Forces and potentials from energy bounds for ¹Ag, ³B₃u and ¹B₃u in Li₂⁴⁺ beside two charges −1 (60° rhombus, R = 0.8 bohr)

Two electrons move in the continuum around fixed point charges: Li(1), X(1), Li(2) and X(2) go round a rhombus of side R, whose angle at Li(1) is 60°, where R = 0.8. In atomic units Ĥ = h₁ + h₂ + 1/r₁₂, with h = −∇²/2 − 3/r_Li(1) + 1/r_X(1) − 3/r_Li(2) + 1/r_X(2). Energies omit the Coulomb energy among the centres, −4·3/0.8 + 1/0.8 + 9/1.3856 ≈ −7.255. The point group is D2h, with Li(1) at (0.69, 0, 0), X(1) at (0, 0.40, 0), Li(2) at (−0.69, 0, 0) and X(2) at (0, −0.40, 0). In each of the sectors ¹Ag (totally symmetric), ³B₃u (transforming like x) and ¹B₃u, the levels are E₀ ≤ E₁ ≤ …, with each multiplet counted once. What does an enclosure of E₀ prove about the exact state?

Bounds are rounded outwards (lower ones and ρ down, upper ones up), and the factor 2λ + 2c − s is rounded up. Relative widths come from the printed numbers.

Certified lower bounds on the levels of h include −4.484 (1ag), −4.004 (1b₃u), −1.376 (2ag) and −1.174 (2b₃u). Their sums bound the levels of Ĥ, as the repulsion is positive. Bazley's projection, 1/r₁₂ ≥ (Q r₁₂ Q)⁻¹ with Q spanned by the pairs of 37 orbitals, restores part of it:

sector | some low configurations without repulsion | Bazley's E₀ ≥ | Bazley's E₁ ≥
¹Ag | (1ag)² −8.968, (1b₃u)² −8.008, 1ag 2ag −5.860 | −8.039 | −6.772
³B₃u | 1ag 1b₃u −8.488, 1ag 2b₃u −5.658, 1b₃u 2ag −5.380 | −7.839 | −5.257
¹B₃u | 1ag 1b₃u −8.488, 1ag 2b₃u −5.658, 1b₃u 2ag −5.380 | −6.984 | −5.249

A normalized ψ of K correlated Gaussians has λ = ⟨Ĥ⟩ and r = (Ĥ − λ)ψ. Even with half its kinetic energy, h is certified to stay above −10.1. So with T the electrons' kinetic energy and any s > 0, Ĥ + c ≥ (T + s)/2 for c = 20.2 + s/2. Given ρ ≤ E₁ and μ ≥ ⟨r|(Ĥ + c)⁻¹|r⟩, the weighted Temple inequality bounds λ − E₀ by ε = μ(ρ + c)/(ρ − λ). Where Bazley's bound on E₀ is closer, ε is the distance to that. The part χ of ψ orthogonal to the exact state lies above ρ and has ⟨χ|Ĥ − E₀|χ⟩ ≤ ε, so ‖χ‖² ≤ b = ε/(ρ − λ) and ⟨χ|T|χ⟩ ≤ τ = 2ε + (2λ + 2c − s)b. By hydrogen's inequality ⟨χ|1/r|χ⟩ ≤ ‖χ‖‖∇χ‖, its 1/r₁₂ is at most √(bτ), and its Σ1/r over both electrons twice that. For an operator A ≥ 0, √⟨A⟩ obeys the triangle inequality, so the exact mean lies between the two values (√⟨ψ|A|ψ⟩ ± √⟨χ|A|χ⟩)², once the larger is divided by 1 − b. Each step is rounded outwards, with μ covering the rounding of λ, and each ± has one more unit in its last digit for the rounding of the root before it.

¹Ag has ρ = −6.772, s = 5 and c = 22.7. Some smaller bases give:

K | λ | μ | ε | b | τ | √(T in ψ) ± √τ | exact T
16 | −7.957 | 0.0134 | 0.082 | 0.0692 | 1.86 | 2.78 ± 1.38 | [1, 19]
32 | −7.9624 | 0.00172 | 0.0231 | 0.0195 | 0.524 | 2.775 ± 0.725 | [4.2, 12.5]
64 | −7.96310 | 0.000181 | 0.00243 | 0.00205 | 0.0551 | 2.775 ± 0.236 | [6.4, 9.1]

At K = 128 (41 s), λ = −7.963169 and μ = 1.83×10⁻⁵. Rounding up, ε = 0.000245, b = 0.000245/1.191169 = 0.000206, τ = 2·0.000245 + 24.48·0.000206 = 0.00554 and √(bτ) = 0.00107.

A | mean in ψ | its root ± √(bound in χ) | exact mean | relative width
T | 7.69957 | 2.7748 ± 0.0746 | [7.29, 8.13] | 11%
1/r₁₂ | 0.78278 | 0.8847 ± 0.0329 | [0.72, 0.85] | 17%
Σ1/r_Li(1) | 3.52345 | 1.8771 ± 0.0464 | [3.35, 3.71] | 10%
Σ1/r_X(1) | 2.34759 | 1.5322 ± 0.0464 | [2.20, 2.50] | 13%

³B₃u has ρ = −5.257, s = 5 and c = 22.7. Some smaller bases give:

K | λ | μ | ε | b | τ | √(T in ψ) ± √τ | exact T
16 | −7.7761 | 0.00423 | 0.0293 | 0.0117 | 0.350 | 2.936 ± 0.593 | [5.4, 12.7]
32 | −7.77779 | 0.000609 | 0.00422 | 0.00168 | 0.0502 | 2.936 ± 0.226 | [7.3, 10.1]
64 | −7.778015 | 6.07×10⁻⁵ | 0.000420 | 0.000167 | 0.00499 | 2.9357 ± 0.0708 | [8.20, 9.05]

At K = 128 (45 s), λ = −7.7780344 and μ = 7.70×10⁻⁶. Rounding up, ε = 0.0000533, b = 0.0000533/2.5210344 = 2.12×10⁻⁵, τ = 2·0.0000533 + 24.85·2.12×10⁻⁵ = 0.000634 and √(bτ) = 0.000116.

A | mean in ψ | its root ± √(bound in χ) | exact mean | relative width
T | 8.61850 | 2.9357 ± 0.0253 | [8.47, 8.77] | 3.5%
1/r₁₂ | 0.64891 | 0.8055 ± 0.0109 | [0.631, 0.667] | 5.5%
Σ1/r_Li(1) | 3.59868 | 1.8970 ± 0.0154 | [3.54, 3.66] | 3.3%
Σ1/r_X(1) | 2.27332 | 1.5078 ± 0.0154 | [2.227, 2.321] | 4.1%

¹B₃u has ρ = −5.249, s = 5 and c = 22.7. Some smaller bases give:

K | λ | μ | ε | b | τ | √(T in ψ) ± √τ | exact T
16 | −6.769 | 0.0111 | 0.128 | 0.0843 | 2.53 | 2.65 ± 1.61 | [1, 20]
32 | −6.7743 | 0.00165 | 0.0189 | 0.0124 | 0.371 | 2.646 ± 0.611 | [4.1, 10.8]
64 | −6.77494 | 0.000190 | 0.00218 | 0.00143 | 0.0428 | 2.646 ± 0.208 | [5.9, 8.2]

At K = 128 (38 s), λ = −6.775003 and μ = 2.47×10⁻⁵. Rounding up, ε = 0.000283, b = 0.000283/1.526003 = 0.000186, τ = 2·0.000283 + 26.85·0.000186 = 0.00557 and √(bτ) = 0.00102.

A | mean in ψ | its root ± √(bound in χ) | exact mean | relative width
T | 7.00052 | 2.6458 ± 0.0748 | [6.61, 7.41] | 11%
1/r₁₂ | 1.49366 | 1.2222 ± 0.0321 | [1.41, 1.58] | 11%
Σ1/r_Li(1) | 3.28722 | 1.8131 ± 0.0453 | [3.12, 3.46] | 10%
Σ1/r_X(1) | 2.22707 | 1.4923 ± 0.0453 | [2.09, 2.37] | 13%

The total energy E is E₀ ∈ [λ − ε, λ] plus the centres' own [−7.2549, −7.2548]. The virial theorem gives the force on a uniform stretch, −R dE/dR = E + ⟨T⟩:

state | E | E + ⟨T⟩ | dE/dR | the frame tends to
¹Ag | [−15.2184, −15.2179] | [−7.9284, −7.0879] | [8.8, 10.0] | shrink
³B₃u | [−15.0330, −15.0328] | [−6.5630, −6.2628] | [7.82, 8.21] | shrink
¹B₃u | [−14.0302, −14.0298] | [−7.4202, −6.6198] | [8.2, 9.3] | shrink

The exact means are ordered (with chains of overlapping ones in braces) as follows.
T: {¹B₃u, ¹Ag} < ³B₃u
1/r₁₂: ³B₃u < ¹Ag < ¹B₃u
Σ1/r_Li(1): {¹B₃u, ¹Ag, ³B₃u}, where ¹B₃u lies below ³B₃u
Σ1/r_X(1): {¹B₃u, ¹Ag, ³B₃u}